Three quarks of masses 1, 3/2 and 3/2 with a Coulomb strength of 1/4

In the 3D continuum (ħ = 1), with no exchange symmetry imposed, H = p₁²/2 + p₂²/3 + p₃²/3 + Σ (rᵢⱼ − 1/(4rᵢⱼ)). Bound the lowest energy E at zero total momentum.

Final and intermediate bounds are rounded outwards (lower ones down, upper ones up), with their coefficients rounded in the safe direction. Gaps come from the printed numbers.

1. Sharing the kinetic energy. Each of these momenta is conjugate to its pair's separation, and is squared using p₁ + p₂ + p₃ = 0:
k₁₂ = 0.56p₁ − 0.44p₂, k₁₂² = 0.56p₁² + 0.44p₂² − 0.2464p₃²
k₁₃ = 0.56p₁ − 0.44p₃, k₁₃² = 0.56p₁² − 0.2464p₂² + 0.44p₃²
k₂₃ = p₂/2 − p₃/2, k₂₃² = −p₁²/4 + p₂²/2 + p₃²/2
The kinetic energy is at least 0.547k₁₂² + 0.547k₁₃² + 0.454k₂₃², term by term:
p₁²: 0.56·0.547 + 0.56·0.547 − (1/4)·0.454 ≤ 1/2
p₂²: 0.44·0.547 − 0.2464·0.547 + (1/2)·0.454 ≤ 1/3
p₃²: −0.2464·0.547 + 0.44·0.547 + (1/2)·0.454 ≤ 1/3

2. The pairs. H is at least the sum of three pair Hamiltonians, each its ak² plus its potential. If φu > 0 and Q = r(h − ε)(φu)/φ ≥ 0, then h ≥ ε, by Barta's inequality. The polynomial u is the series solution of Q = 0, cut off and rounded down.
As 0.547 ≥ 1/1.83, pairs 12 and 13 are each at least h/1.83, with h = −∇² − 0.4575/r + 1.83r.
ε = 2.93, φ = exp(−2.5r): Q = −ru″ − (2 − 5r)u′ + (4.5425 − 9.18r + 1.83r²)u.
Then u = 1 + 2.27r + 2.08r² + 0.936r³ gives Q ≥ 0.0025 + 0.001475r + 0.0078r² + 3.351r³ − 4.787r⁴ + 1.712r⁵ ≥ 0, as 4.787² ≤ 4·3.351·1.712.
As 0.454 ≥ 1/2.21, pair 23 is at least h/2.21, with h = −∇² − 0.5525/r + 2.21r.
ε = 3.25, φ = exp(−2.6r): Q = −ru″ − (2 − 5.2r)u′ + (4.6475 − 10.01r + 2.21r²)u.
Then u = 1 + 2.323r + 2.144r² + 0.9348r³ gives Q ≥ 0.0015 + 0.0017425r + 0.00101r² + 2.5997r³ − 4.6192r⁴ + 2.0659r⁵ ≥ 0, as 4.6192² ≤ 4·2.5997·2.0659.
So E ≥ 2.93/1.83 + 2.93/1.83 + 3.25/2.21 ≥ 4.672.

3. A Gaussian. Take ψ = exp(−(3r₁₂² + 3r₁₃² + 4r₂₃²)/2), and read its coefficients as conductances, with Laplacian
L = [6, −3, −3; −3, 7, −4; −3, −4, 7].
With node 3 grounded, its inverse is [7, 3; 3, 6]/33.
The resistances Rᵢⱼ are 7 (12), 7 (13) and 6 (23), over 33. Each component of rᵢⱼ has the variance Rᵢⱼ/2, so ⟨r⟩ = 2√(R/π) and ⟨1/r⟩ = 2/√(πR), while ⟨pᵢ²⟩ = 3Lᵢᵢ/2. The kinetic energy is (3/4)(6 + 7/(3/2) + 7/(3/2)) = 23/2, Σ⟨1/r⟩ = 2√(33/π)·(1/√7 + 1/√7 + 1/√6) ≥ 7.5462, and Σ⟨r⟩ = 2(√7 + √7 + √6)/√(33π) ≤ 1.5206.

4. The upper bound. Stretching that state by t gives ⟨H⟩ ≤ 23/(2t²) + 1.5206t − 1.8865/t. At t = 2.3, E ≤ 4.852.

Result: 4.672 ≤ E ≤ 4.852. The gap is 8.3% of the trial state's kinetic energy, (23/2)/2.3² ≈ 2.17. Exact pair levels, which guided each ε, would give 4.800, and a basis of Gaussians gives 4.819 (both uncertified).

Second case. With no exchange symmetry imposed, H = p₁²/2 + p₂²/3 + p₃²/3 + Σ (rᵢⱼ − 0.4/rᵢⱼ).

1. Sharing the kinetic energy.
k₁₂ = 0.57p₁ − 0.43p₂, k₁₂² = 0.57p₁² + 0.43p₂² − 0.2451p₃²
k₁₃ = 0.57p₁ − 0.43p₃, k₁₃² = 0.57p₁² − 0.2451p₂² + 0.43p₃²
k₂₃ = p₂/2 − p₃/2, k₂₃² = −p₁²/4 + p₂²/2 + p₃²/2
The kinetic energy is at least 0.54k₁₂² + 0.54k₁₃² + 0.466k₂₃², term by term:
p₁²: 0.57·0.54 + 0.57·0.54 − (1/4)·0.466 ≤ 1/2
p₂²: 0.43·0.54 − 0.2451·0.54 + (1/2)·0.466 ≤ 1/3
p₃²: −0.2451·0.54 + 0.43·0.54 + (1/2)·0.466 ≤ 1/3

2. The pairs.
As 0.54 ≥ 1/1.86, pairs 12 and 13 are each at least h/1.86, with h = −∇² − 0.744/r + 1.86r.
ε = 2.64, φ = exp(−2.5r): Q = −ru″ − (2 − 5r)u′ + (4.256 − 8.89r + 1.86r²)u.
Then u = 1 + 2.128r + 1.801r² + 0.7180r³ gives Q ≥ 0.000768r + 0.001136r² + 1.7729r³ − 3.0332r⁴ + 1.3354r⁵ ≥ 0, as 3.0332² ≤ 4·1.7729·1.3354.
As 0.466 ≥ 1/2.15, pair 23 is at least h/2.15, with h = −∇² − 0.86/r + 2.15r.
ε = 2.81, φ = exp(−2.7r): Q = −ru″ − (2 − 5.4r)u′ + (4.54 − 10.1r + 2.15r²)u.
Then u = 1 + 2.27r + 2.07r² + 0.914r³ gives Q ≥ 0.0438r + 0.0088r² + 2.929r³ − 4.781r⁴ + 1.965r⁵ ≥ 0, as 4.781² ≤ 4·2.929·1.965.
So E ≥ 2.64/1.86 + 2.64/1.86 + 2.81/2.15 ≥ 4.145.

3. A Gaussian. As in the last case.

4. The upper bound. Stretching that state by t gives ⟨H⟩ ≤ 23/(2t²) + 1.5206t − 3.0184/t. At t = 2.2, E ≤ 4.350.

Result: 4.145 ≤ E ≤ 4.350. The gap is 8.6% of the trial state's kinetic energy, (23/2)/2.2² ≈ 2.38. Exact pair levels would give 4.267, and a basis of Gaussians gives 4.299 (both uncertified).